Four charged spinless bosons on a sphere around a monopole

Four charged spinless bosons move on a continuous sphere of radius R = 2 bohr, pierced evenly by four flux quanta (all Landau levels, no Zeeman term). In units of R and ħ²/mR², and with kinetic momenta π, H = Σ½πᵢ² + ΣV over six pairs, with V = 2/r along the chord r. E is the lowest level with L = 8.

Bounds are rounded outwards (lower ones down, upper ones up). Gaps come from the printed numbers.

Shells l = 2, 3, 4, 5, … have energies 1, 4, 8, 13, … This symmetry first occurs in the configuration (2)⁴, and has 1, 1, 3, 2, 3, 6, 5, … multiplets at kinetic energies 4, 7, 10, 11, 13, 14, 16, … So r ≤ 2 gives E ≥ 4 + 6 × 1 = 10.

In Legendre polynomials 1/r = ΣPₖ and r = 4/3 − (4/5)P₁ − (4/21)P₂ − (4/45)P₃ − (4/77)P₄ − … By exchange symmetry and angular momentum J, that state and the first of some other symmetries have these numbers of pairs.
pair | J | ⟨1/r⟩ = ⟨P₀⟩ + ⟨P₁⟩ + … | ⟨r⟩ | L = 8 | L = 6 | L = 5 | L = 0
(2)², symmetric | 0 | 1 − 2/3 + 2/7 − 1/14 + 1/126 = 5/9 | 20/11 | 0 | 0 | 0 | 14/5
(2)², symmetric | 2 | 1 − 1/3 − 3/49 + 2/49 + 1/441 = 286/441 | 2600/1617 | 0 | 15/7 | 3 | 8/7
(2)², symmetric | 4 | 1 + 4/9 + 4/49 + 1/196 + 1/15876 ≈ 1.5312 | 0.96177 | 6 | 27/7 | 3 | 72/35
For L = 8, first order is 4 + 2 × (9.1872), so E ≤ 22.375. Bazley's V ≥ Π(ΠV⁻¹Π)⁻¹Π, with Π projecting on this configuration, puts 1/⟨r⟩ for ⟨1/r⟩, giving 4 + 2 × (6.2385) ≈ 16.477, but the untouched levels start at 7, so only that much is proved.

Projecting V + c on all products under a kinetic cut leaves the others above cut − 6c. For example 1/(V + 3.2) ≈ 0.205 − 0.0525P₁ − 0.0317P₂ − 0.0212P₃ − … Against Rayleigh–Ritz there, relative to the Coulomb shift 13.4:
cut | multiplets | c | lower | upper | gap | time
10 | 2 | 0 | 10.000 | 18.705 | 65% | 5 ms
14 | 10 | 0 | 14.000 | 17.813 | 28% | 20 ms
17 | 21 | 0 | 16.849 | 17.589 | 5.5% | 30 ms
20 | 45 | 0.4 | 16.970 | 17.466 | 3.7% | 70 ms
25 | 97 | 1.2 | 17.049 | 17.405 | 2.7% | 0.14 s
30 | 211 | 2.1 | 17.102 | 17.371 | 2.0% | 0.42 s
37 | 434 | 3.2 | 17.137 | 17.353 | 1.6% | 6.9 s (with set-up for all rows)
At the last cut c = 0 would give 17.081. Altogether 17.137 ≤ E ≤ 17.353. In the trial state's main configurations, the projected (and trial) state has weight 0.423 (0.433) in (2)³(3), 0.470 (0.429) in (2)⁴, 0.051 (0.061) in (2)²(3)², 0.030 (0.038) in (2)³(4) and 0.010 (0.014) in (2)²(3)(4), and its pairs average P₁ ≈ 0.069 (0.054), P₂ ≈ −0.095 (−0.102) and P₃ ≈ −0.025 (−0.030).

The same method encloses those other symmetries' lowest levels.
symmetry | first in | first order | lowest level | against E
L = 6 | (2)⁴ | 4 + 2 × (1.3897 + 5.9061) ≈ 18.592 | [15.63, 15.89] | 1.247 to 1.723 below
L = 5 | (2)⁴ | 4 + 2 × (1.9456 + 4.5936) ≈ 17.078 | [14.68, 14.87] | 2.267 to 2.673 below
L = 0 | (2)⁴ | 4 + 2 × (1.5556 + 0.7412 + 3.1499) ≈ 14.893 | [13.55, 13.74] | 3.397 to 3.803 below